Sharing the kinetic energy among the terms of a Coulomb-plus-square-root potential for bottom–charm mesons

In the continuum in three dimensions, H = −0.4∇² + V(r), in GeV and GeV⁻¹, for a reduced mass of 1.25, with V(r) = −0.35/r + 0.7√r. Bound the lowest level E for ℓ = 0, ℓ = 1 and ℓ = 3 by splitting H into two one-term problems. Errors, in brackets, are relative to the kinetic energy.

Bounds are rounded outwards (lower ones down, upper ones up), and the scaled levels ε are rounded down. Errors come from the printed numbers.

Give each term a share x of T = −0.4∇². The lowest level of a sum is at least the sum of the lowest levels, which by scaling are 0.30625ε/x for −0.35/r and 0.4·1.75^(4/5) x^(1/5) ε for 0.7√r. Each ε is the level for coefficients of unit size. It depends on λ, where the centrifugal term is (λ² − ¼)/r². For −1/r, ε = −1/(1 + 2λ)². Validated node counts bound ε from below in the other cases. The best shares make ⟨T⟩ equal in the pieces' own ground states. Next, λ²/r² can have its own shares y, so that a piece's kinetic part is proportional to x(−d²/dr² − 1/(4r²)) + yλ²/r², and its own λ is λ√(y/x). The best y make the pieces agree on ⟨1/r²⟩ too. Moments are uncertified, as is a piece's slack, which is its energy in the true state minus its lowest level. Errors are measured from the middle of the true level's interval.

For ℓ = 0, λ = 0.5, and the true level has 0.856471 < E < 0.856472, ⟨T⟩ ≈ 0.370 and ⟨1/r²⟩ ≈ 1.59. With ε = −0.25 and 1.83339, equal shares give −0.1531 + 0.9989, or E ≥ 0.845 (3.1%), and ⟨T⟩ ≈ 0.306 and 0.400. Shares 0.454 and 0.546 give −0.16864 + 1.01668, or E ≥ 0.8480 (2.3%), with ⟨T⟩ ≈ 0.371 and 0.372, and ⟨1/r²⟩ ≈ 1.86 and 1.42. With both kinds of share:
term | x | y | own λ | ε | level | ⟨1/r²⟩ | share of slack
−0.35/r | 0.35 | 0.583 | 0.64531 | −0.190587 | −0.16676 | 1.61 | 66%
0.7√r | 0.65 | 0.417 | 0.40048 | 1.77659 | 1.02014 | 1.61 | 34%
This sums to E ≥ 0.8533 (0.86%), so y removes 63% of the error. The radial function exp(−½r/b) has ⟨H⟩ ≈ 0.1/b² − 0.175/b + 1.16317√b. At b = 0.514 that is 0.3785 − 0.3405 + 0.8339, so E ≤ 0.872 (4.2%). The radial function exp(−½(r/b)^1.3) has ⟨H⟩ ≈ 0.2355966/b² − 0.265182/b + 0.916868√b. At b = 0.797 that is 0.370896 − 0.332725 + 0.818533, so E ≤ 0.85671 (0.064%).

For ℓ = 1, λ = 1.5, and the true level has 1.2864260 < E < 1.2864261, ⟨T⟩ ≈ 0.355 and ⟨1/r²⟩ ≈ 0.264. With ε = −0.0625 and 2.30049, equal shares give −0.0383 + 1.2534, or E ≥ 1.215 (20%), and ⟨T⟩ ≈ 0.0766 and 0.501. Shares 0.232 and 0.768 give −0.08250 + 1.36579, or E ≥ 1.2832 (0.91%), with ⟨T⟩ ≈ 0.356 and 0.356, and ⟨1/r²⟩ ≈ 0.296 and 0.257. With both kinds of share:
term | x | y | own λ | ε | level | ⟨1/r²⟩
−0.35/r | 0.13 | 0.278 | 2.1935 | −0.0344588 | −0.081177 | 0.264
0.7√r | 0.87 | 0.722 | 1.3665 | 2.24622 | 1.367246 | 0.265
This sums to E ≥ 1.28606 (0.10%), so y removes 89% of the error. The radial function r exp(−½(r/b)^1.5) has ⟨H⟩ ≈ 0.4859334/b² − 0.1895505/b + 1.0109362√b. At b = 1.17 that is 0.3549809 − 0.1620090 + 1.0934947, so E ≤ 1.286467 (0.012%).

For ℓ = 3, λ = 3.5, and the true level has 1.7640447 < E < 1.7640448, ⟨T⟩ ≈ 0.405 and ⟨1/r²⟩ ≈ 0.0678. With ε = −0.015625 and 2.95445, equal shares give −0.0096 + 1.6098, or E ≥ 1.600 (41%), and ⟨T⟩ ≈ 0.0191 and 0.644. Shares 0.109 and 0.891 give −0.04390 + 1.80694, or E ≥ 1.7630 (0.26%), with ⟨T⟩ ≈ 0.403 and 0.406, and ⟨1/r²⟩ ≈ 0.0719 and 0.0674. With both kinds of share:
term | x | y | own λ | ε | level | ⟨1/r²⟩
−0.35/r | 0.051 | 0.12 | 5.3688 | −0.00725852 | −0.0435867 | 0.0678
0.7√r | 0.949 | 0.88 | 3.3704 | 2.91847 | 1.8075857 | 0.0678
This sums to E ≥ 1.763999 (0.011%), so y removes 96% of the error. The radial function r³ exp(−½(r/b)^1.5) has ⟨H⟩ ≈ 0.7294405/b² − 0.1170428/b + 1.2484564√b. At b = 1.34 that is 0.4062377 − 0.0873454 + 1.4451928, so E ≤ 1.764086 (0.010%).